A particle in an octomino

· A B C D
· E · · ·
F G H · ·

A to H are unit squares. Bound the lowest eigenvalue λ of the continuum −∇² in the lettered region, with ψ = 0 on its walls. How is the kinetic energy shared between the directions?

Bounds, including the ranges in percent, are rounded outwards (lower ones down, upper ones up). Gaps and those ranges come from the printed bounds.

Enlarging the region lowers λ, so the enclosing 5×3 box gives λ ≥ π²(1/25 + 1/9) ≥ 1.491. Rounding it into a disc of the same area 8 also lowers it (Faber–Krahn), so λ ≥ 2.4048²π/8 ≥ 2.271. Along a wall-to-wall chord of length ℓ, the kinetic energy is at least π²/ℓ² per unit probability. Summed over the axis-parallel chords through a point, 1/ℓ² is 1/16 + 1/9 = 25/144 in A; 1/9 + 1/9 = 2/9 in G; 1/16 + 1 = 17/16 in B, C and D; 1/9 + 1 = 10/9 in E, F and H. So λ ≥ 25π²/144 ≥ 1.713.

The inscribed 4×1 rectangle ABCD gives λ ≤ 17π²/16 ≤ 10.49. A better trial state mixes the normalized ground states of three rectangles, each extended by zero: u₁ on ABCD (4×1, level 10.49), u₂ on AEG (1×3, level 10.97) and u₃ on FGH (3×1, level 10.97). Where they overlap, (∫uᵢuⱼ, ∫∇uᵢ·∇uⱼ) is (0.0859, 0.148) for u₁u₂; (0.256, 0.563) for u₂u₃. These are rounded to the safe side, and ψ = 4u₁ + 10u₂ + 9u₃ has ∫ψ² ≥ 249.952 and ∫|∇ψ|² ≤ 2266.59, so λ ≤ 9.069.

Hersch's method gives each shared edge its own number p, and adds p∫ψ² over that edge to the energy on one side and −p∫ψ² on the other, which changes nothing in total. Each square then separates into intervals with these Robin coefficients at their ends (∞ at walls), and λ is at least the lowest square's level. The table gives each interval's two coefficients and its ground state, with rounded constants and coordinates measured within the square, and adds up the exact levels, each rounded down.

square | x ends: ground state | y ends: ground state | level ≥
A | (∞, 1.6): sin(2.20x) | (0, ∞): cos(πy/2) | 4.83 + 2.46 = 7.29
B | (−1.6, 1.6): exp(−1.6x) | (∞, ∞): sin(πy) | −2.56 + 9.86 = 7.30
C | (−1.6, 1.7): sinh(1.60(1−x) + 1.7) | (∞, ∞): sin(πy) | −2.55 + 9.86 = 7.31
D | (−1.7, ∞): sinh(1.55(1−x)) | (∞, ∞): sin(πy) | −2.42 + 9.86 = 7.44
E | (∞, ∞): sin(πx) | (−1.5, 0): cosh(1.62(1−y)) | 9.86 − 2.64 = 7.22
F | (∞, −1.7): sinh(1.55x) | (∞, ∞): sin(πy) | −2.42 + 9.86 = 7.44
G | (1.7, 1.7): cos(1.62x − 0.81) | (∞, 1.5): sin(2.17y) | 2.62 + 4.72 = 7.34
H | (−1.7, ∞): sinh(1.55(1−x)) | (∞, ∞): sin(πy) | −2.42 + 9.86 = 7.44

Hence λ ≥ 7.22, set by E. Subdividing tightens this. Each row below uses the optimal p on its grid for the lower bound, and Rayleigh–Ritz with piecewise biquadratic functions for the upper one. Graded parts grow as 1:3:5:… from both ends.

parts per side | numbers p | functions | lower | upper | gap/upper | time
1 | 7 | 15 | 7.33 | 8.27 | 11% | 8 ms
2 equal | 46 | 93 | 7.45 | 8.12 | 8.3% | 20 ms
4 equal | 220 | 441 | 7.71 | 8.05 | 4.2% | 30 ms
8 equal | 952 | 1905 | 7.86 | 8.02 | 2.0% | 0.1 s
8 graded | 952 | 1905 | 7.936 | 8.005 | 0.86% | 0.1 s
16 graded | 3952 | 7905 | 7.982 | 8.002 | 0.25% | 0.5 s

The certificate's 7.22 closes 86% of the gap between Faber–Krahn's 2.271 and the upper bound 8.002.

Let T be the ground state's kinetic energy along the x axis. Multiplying that term by t is the same as dividing lengths along the axis by √t, and the new level is at most 8.002 + (t − 1)T.

t | lower | upper | hence
0.25 | 3.3278 | 3.3350 | T ≤ 6.24
0.64 | 6.205 | 6.229 | T ≤ 5.00
0.81 | 7.153 | 7.183 | T ≤ 4.47
1.21 | 8.642 | 8.678 | T ≥ 3.04
1.44 | 9.216 | 9.252 | T ≥ 2.75
4 | 12.184 | 12.190 | T ≥ 1.39

With 7.982 ≤ λ ≤ 8.002, T is 37% to 57% of λ along x (the best trial state has 46.4%).